LiH³⁺ at a bond length of 0.8 in a magnetic field of 4: a lower bound from the local energy, built term by term

An electron moves around two fixed nuclei on the z axis: A, of charge 3, at z = −0.4, and B, of charge 1, at z = 0.4. Its distances are a from A, b from B and ρ from the axis. A magnetic field of strength 4 is parallel to z. In the symmetric gauge, and with spin left out, it adds 4²/8 times the squared distance from the axis. E is the lowest level with angular momentum 0 about the z axis. In atomic units, without the constant Coulomb energy between A and B,
  H = −∇²/2 + V, with V = −3/a − 1/b + 2ρ².
A large variational calculation gives E ≈ −5.40874 (computed), and the continuum starts at 2. The task is to prove a lower bound without a basis set.

Use the prolate spheroidal coordinates λ = 5(a + b)/4 and μ = 5(a − b)/4, and let p = λ² − μ², so that λ ≥ 1, −1 ≤ μ ≤ 1 and V = 8(1 − μ²)(λ² − 1)/25 − 10λ/p + 5μ/p. The lowest state is unique and has no nodes, so it is a function of λ and μ. With Δ = ∇²,
  |∇λ|² = 25(λ² − 1)/(4p), |∇μ|² = 25(1 − μ²)/(4p), ∇λ·∇μ = 0, Δλ = 25λ/(2p), Δμ = −25μ/(2p).

The local energy of φ = exp(−S) is
  W = Hφ/φ = V + ΔS/2 − |∇S|²/2.
For any state ψ of this form, integration by parts gives ⟨ψ|H − W|ψ⟩ = ∫|∇ψ − ψ∇φ/φ|²/2 ≥ 0, so E ≥ inf W (Barta's inequality). Here S must be finite inside the region. It may have cusps, but no kink across a surface, which would add a delta function to W. W is concave in the coefficients of S, so optimizing them is a convex problem with one constraint for each configuration, and only a few constraints are active. Adding a multiple of f to S changes W at the rate Δf/2 − ∇S·∇f. It can raise the best bound by at most its coefficient times the sum of these rates, weighted by the active constraints' Lagrange multipliers. Limits are for ε → 0⁺. Where W diverges, the constraint is that its leading coefficient is not negative, and the rates are those of that coefficient. The rates use the printed coefficients. Multipliers and optimized values are only computed. The multipliers add up to 1, apart from those where W diverges, and negligible ones are left out. “Proved” means that W ≥ the bound, with its denominators cleared, was verified rigorously for all configurations by Bernstein subdivision. Proved bounds are rounded down, and the gaps and their percentages come from the bounds and E as printed.

Start with S = αλ + βμ, for which
  W = −25α²(λ² − 1)/(8p) − 25β²(1 − μ²)/(8p) + 8(1 − μ²)(λ² − 1)/25 + 5(5α − 8)λ/(4p) + 5(4 − 5β)μ/(4p).
With β = 0.8 and α = 1.6, E ≥ −8 is proved, which leaves a gap of 2.6 to the computed E.
At the optimum, the active constraints are:
  (1) λ = 2, μ = 1 (on the axis, 0.40 from B): W = −25α²/8 + 25α/6 − 25β/12 − 5, multiplier 1
  (2) λ = 1, μ = ε − 1 (at A): εW → 25α/8 + 25β/8 − 15/2, multiplier 1.3
  (3) λ = 1 + ε, μ = 1 (at B): εW → 25α/8 − 25β/8 − 5/2, multiplier 0.6
Constraint (1) lies on μ = 1, where
  W = −25α²/8 + 5(4 − 5β)/(4(λ² − 1)) + 5(5α − 8)λ/(4(λ² − 1)).

Each new term comes from a scan of simple ones, with constants sized from the variational wave function. Every candidate in turn is added, with all the coefficients roughly optimized, and one is picked by how much of the gap it closes, with a penalty for a long Δf. The other candidates shown are sampled afterwards, favouring those that gain, but leaving out any that beat it or nearly tie. Pairs of the candidates shown are tried too, though some may be skipped. A pair is kept only if it looks clearly better than those tried that include the term picked and have no tiny coefficient. The search also tries dropping a term that it added earlier, or changing any constant in it. These tries are reported only when they are adopted.

Round 1. About 70 candidates are tried for a term γf, including these:
  f = λμ², Δf = 25(λ − 2λμ²)/(2p).
  f = μ/λ, Δf = −25(μ/λ³ + μ/λ)/(2p).
  f = λ², Δf = 25(3λ² − 1)/(2p). It makes ε²W → −25γ²/2 at λ = 1/ε + 1, μ = 1, so γ = 0.
  f = μ³, Δf = 75(μ − 2μ³)/(2p).
  f = (1 − μ²)(λ² − 1), Δf = 25.
  f = 1/(3 − μ), Δf = (50(1 − μ²)/(3 − μ)³ − 50μ/(3 − μ)²)/(4p).
  f = μ², Δf = 25(1 − 3μ²)/(2p).
With all the coefficients optimized again:
  f | rates at (1), (2), (3) | weighted sum | best γ | bound
  λμ² | −14, −3.1, −3.1 | −20 | −0.15 | −5.95
  μ/λ | 1.2, 6.3, −6.3 | 5.6 | no gain (meaning under about 1% of what is left to gain)
  μ³ | −6.25, 9.38, −9.38 | 0.32 | no gain
  (1 − μ²)(λ² − 1) | 13, 0, 0 | 13 | 0.047 | −7.43
  1/(3 − μ) | −0.52, 0.20, −0.78 | −0.73 | −4.4 | −5.75
  μ² | −4.2, −6.3, −6.3 | −16 | −0.18 | −5.92
Keep 1/(3 − μ), so that S = αλ + βμ + γ/(3 − μ).
With γ = −4.5, β = 1.44 and α = 1.29, E ≥ −5.76 is proved, which leaves a gap of 0.35.
At the optimum, the active constraints are:
  (1) λ = 1.8, μ = −1 (on the axis, 0.32 from A): multiplier 0.63
  (2) λ = 1.05, μ = −0.15 (0.36 from A): multiplier 0.37
Constraint (1) lies on μ = −1, where
  W = −25α²/8 + 5(80β + 5γ − 64)/(64(λ² − 1)) + 5(5α − 8)λ/(4(λ² − 1)).

Round 2. About 70 candidates are tried for a term δf, including these:
  f = ln(λ² + μ²), Δf = 25(2 + λ² + μ²)/(2(λ² + μ²)²).
  f = λ(1 − μ²)(λ² − 1)/(5 + λ), Δf = (−50(3λ − 5λ³ − λμ² + 3λ³μ²)/(5 + λ) − 50(1 − 5λ² − μ² + 4λ⁴ + 5λ²μ² − 4λ⁴μ²)/(5 + λ)² + 50(λ − 2λ³ − λμ² + λ⁵ + 2λ³μ² − λ⁵μ²)/(5 + λ)³)/(4p).
  f = (1 − μ²)(λ² − 1)/(10 + λ²), Δf = (100(λ² − μ²)/(10 + λ²) − 50(1 − 8λ² − μ² + 7λ⁴ + 8λ²μ² − 7λ⁴μ²)/(10 + λ²)² + 200(λ² − 2λ⁴ − λ²μ² + λ⁶ + 2λ⁴μ² − λ⁶μ²)/(10 + λ²)³)/(4p).
  f = 1/λ², Δf = 25(1/λ² − 3/λ⁴)/(2p).
With all the coefficients optimized again:
  f | rates at (1), (2) | weighted sum | best δ | bound
  ln(λ² + μ²) | −4.7, 15 | 2.6 | 0.024 | −5.73
  λ(1 − μ²)(λ² − 1)/(5 + λ) | 3.3, 2.1 | 2.9 | 0.14 | −5.53
  (1 − μ²)(λ² − 1)/(10 + λ²) | 0.94, 0.94 | 0.94 | 0.16 | −5.67
  1/λ² | 2.8, −7.7 | −1.1 | no gain
Keep λ(1 − μ²)(λ² − 1)/(5 + λ), so that S = αλ + βμ + γ/(3 − μ) + δλ(1 − μ²)(λ² − 1)/(5 + λ).
With δ = 0.14, γ = −4, β = 1.396 and α = 1.288, E ≥ −5.534 is proved, which leaves a gap of 0.13.
At the optimum, the active constraints are:
  (1) λ = 1.48, μ = −0.72 (0.30 from A): multiplier 0.92
  (2) λ = 1.03, μ = 0.6 (0.17 from B): multiplier 0.06
  (3) λ = 4.8, μ = −0.3 (1.8 from A): multiplier 0.02

Round 3. About 70 candidates are tried for a term ηf, including these:
  f = ln(3 + λ + μ), Δf = (50(λ − μ)/(3 + λ + μ) + 25(μ² − λ²)/(3 + λ + μ)²)/(4p).
  f = ln(2 + λ), Δf = (50λ/(2 + λ) − 25(λ² − 1)/(2 + λ)²)/(4p).
  f = μ²(1 − μ²)(λ² − 1)/λ, Δf = −25(1/λ − μ²/λ³ − λ − 9μ²/λ + μ⁴/λ³ + 8λμ² + 10μ⁴/λ − 9λμ⁴)/(2p).
  f = ln(1 + λ²μ²), Δf = −25(λ²μ² − 1)/(2(1 + λ²μ²)²).
  f = ln(0.5 + λ²μ²), Δf = −25(2λ²μ² − 1)/(1 + 2λ²μ²)².
  f = μ²(1 − μ²)(λ² − 1), Δf = −25(1 − λ² − 8μ² + 6λ²μ² + 9μ⁴ − 7λ²μ⁴)/(2p).
With all the coefficients optimized again:
  f | rates at (1), (2), (3) | weighted sum | best η | bound
  ln(3 + λ + μ) | −0.18, −0.34, −1.6 | −0.22 | −0.45 | −5.473
  ln(2 + λ) | −0.31, 2.8, −1.7 | −0.15 | −0.43 | −5.491
  μ²(1 − μ²)(λ² − 1)/λ | −3.5, 3.1, 0.49 | −3.0 | −0.015 | −5.494
  ln(1 + λ²μ²) | −1.4, −2.0, −2.0 | −1.4 | −0.029 | −5.506
  ln(0.5 + λ²μ²) | −3.1, −5.4, −3.0 | −3.2 | −0.014 | −5.497
  μ²(1 − μ²)(λ² − 1) | −3.7, 3.5, −1.2 | −3.2 | −0.010 | −5.503
Keep ln(3 + λ + μ), so that S = αλ + βμ + γ/(3 − μ) + δλ(1 − μ²)(λ² − 1)/(5 + λ) + η ln(3 + λ + μ).
With η = −0.45, δ = 0.12, γ = −4.66, β = 1.5826 and α = 1.409, E ≥ −5.476 is proved, which leaves a gap of 0.067.
At the optimum, the active constraints are:
  (1) λ = 1.63, μ = −0.6 (0.41 from A): multiplier 0.87
  (2) λ = 1.23, μ = 0.49 (0.30 from B): multiplier 0.08
  (3) λ = 1.035, μ = 0.2 (0.33 from B): multiplier 0.05
  (4) λ = 1, μ = ε − 1 (at A): εW → 25α/8 + 25β/8 + 25γ/128 + 25η/12 − 15/2, multiplier 0.34

Round 4. About 70 candidates are tried for a term ζf, including these:
  f = μ²(1 − μ²)(λ² − 1)/λ.
  f = 1/(5 + λ − μ), Δf = −125/(2(5 + λ − μ)³(λ − μ)).
  f = μ²(1 − μ²)(λ² − 1).
  f = μ³/λ, Δf = 25(3μ/λ − μ³/λ³ − 6μ³/λ)/(2p).
  f = ln(1.2 + μ), Δf = (25(μ² − 1)/(1.2 + μ)² − 50μ/(1.2 + μ))/(4p).
With all the coefficients optimized again:
  f | rates at (1), (2), (3), (4) | weighted sum | best ζ | bound
  μ²(1 − μ²)(λ² − 1)/λ | −2.7, −1.2, 0.55, 0 | −2.4 | −0.011 | −5.454
  1/(5 + λ − μ) | 0.042, −0.20, −0.32, 0 | 0.0045 | 0.50 | −5.471
  μ²(1 − μ²)(λ² − 1) | −3.4, −0.56, 0.62, 0 | −3.0 | −0.0076 | −5.457
  μ³/λ | −2.6, 1.4, 2.6, 13 | 2.4 | 0.0030 | −5.470
  ln(1.2 + μ) | −3.1, −3.7, −6.0, 16 | 2.1 | 0.0014 | −5.471
Keep μ²(1 − μ²)(λ² − 1)/λ, so that S = αλ + βμ + γ/(3 − μ) + δλ(1 − μ²)(λ² − 1)/(5 + λ) + η ln(3 + λ + μ) + ζμ²(1 − μ²)(λ² − 1)/λ.
With ζ = −0.01, η = −0.4, δ = 0.12, γ = −4.44, β = 1.546 and α = 1.399, E ≥ −5.455 is proved, which leaves a gap of 0.046.
At the optimum, the active constraints are:
  (1) λ = 1.6, μ = −0.47 (0.45 from A): multiplier 0.85
  (2) λ = 1.22, μ = 0.52 (0.28 from B): multiplier 0.08
  (3) λ = 1.14, μ = −1 (on the axis, 0.056 from A): multiplier 0.07

Round 5. About 60 candidates are tried for a term κf, including these:
  f = μ/λ.
  f = λ(1 − μ²)(λ² − 1)/(0.5 + λ), Δf = (−50(3λ − 5λ³ − λμ² + 3λ³μ²)/(0.5 + λ) − 50(1 − 5λ² − μ² + 4λ⁴ + 5λ²μ² − 4λ⁴μ²)/(0.5 + λ)² + 50(λ − 2λ³ − λμ² + λ⁵ + 2λ³μ² − λ⁵μ²)/(0.5 + λ)³)/(4p).
  f = μ⁴/λ², Δf = 75(2μ²/λ² − μ⁴/λ⁴ − 3μ⁴/λ²)/(2p).
  f = λμ⁴, Δf = 75λ(2μ² − 3μ⁴)/(2p).
  f = μ²(1 − μ²)(λ² − 1).
  f = ln(5 + λ), Δf = (50λ/(5 + λ) − 25(λ² − 1)/(5 + λ)²)/(4p).
  f = μ/λ², Δf = −75μ/(2λ⁴p).
With all the coefficients optimized again:
  f | rates at (1), (2), (3) | weighted sum | best κ | bound
  μ/λ | −1.4, −4.7, 26 | 0.25 | no gain
  λ(1 − μ²)(λ² − 1)/(0.5 + λ) | −3.4, 6.4, 8.7 | −1.8 | −0.012 | −5.442
  μ⁴/λ² | 1.4, 2.1, −74 | −3.8 | −0.0029 | −5.446
  λμ⁴ | 5.1, 3.9, −79 | −0.88 | −0.0019 | −5.453
  μ²(1 − μ²)(λ² − 1) | −0.28, −0.53, 13 | 0.63 | 0.0051 | −5.452
  ln(5 + λ) | −0.28, 0.43, 2.5 | −0.029 | −0.57 | −5.440
  μ/λ² | −1.67, −3.49, 26.3 | 0.14 | no gain
Keep ln(5 + λ), so that S = αλ + βμ + γ/(3 − μ) + δλ(1 − μ²)(λ² − 1)/(5 + λ) + η ln(3 + λ + μ) + ζμ²(1 − μ²)(λ² − 1)/λ + κ ln(5 + λ).
With κ = −0.6, ζ = −0.01, η = −0.31, δ = 0.111, γ = −4.4, β = 1.512 and α = 1.4733, E ≥ −5.441 is proved, which leaves a gap of 0.032.

So far, S = 1.4733λ + 1.512μ − 4.4/(3 − μ) + 0.111λ(1 − μ²)(λ² − 1)/(5 + λ) − 0.31 ln(3 + λ + μ) − 0.01μ²(1 − μ²)(λ² − 1)/λ − 0.6 ln(5 + λ)
gives E ≥ −5.441. The gap is 1.2% of the first one, and 0.44% of the binding energy. Optimized, all the terms give −5.440, and leaving out one that was added earlier would give:
  without 1/(3 − μ): −7.20
  without λ(1 − μ²)(λ² − 1)/(5 + λ): −5.68
  without ln(3 + λ + μ): −5.467
  without μ²(1 − μ²)(λ² − 1)/λ: −5.464

The search went further. Those steps are left out, as each gained little or was not proved, but they did lead to a better bound. The best one proved is E ≥ −5.439, which leaves a gap of 0.030, and comes from
  S = 1.4577λ + 1.506μ − 4.34/(3 − μ) + 0.1135λ(1 − μ²)(λ² − 1)/(5 + λ) − 0.31 ln(3 + λ + μ) − 0.013μ²(1 − μ²)(λ² − 1)/λ − 0.5 ln(5 + λ) − 0.0003/(1.2 + μ).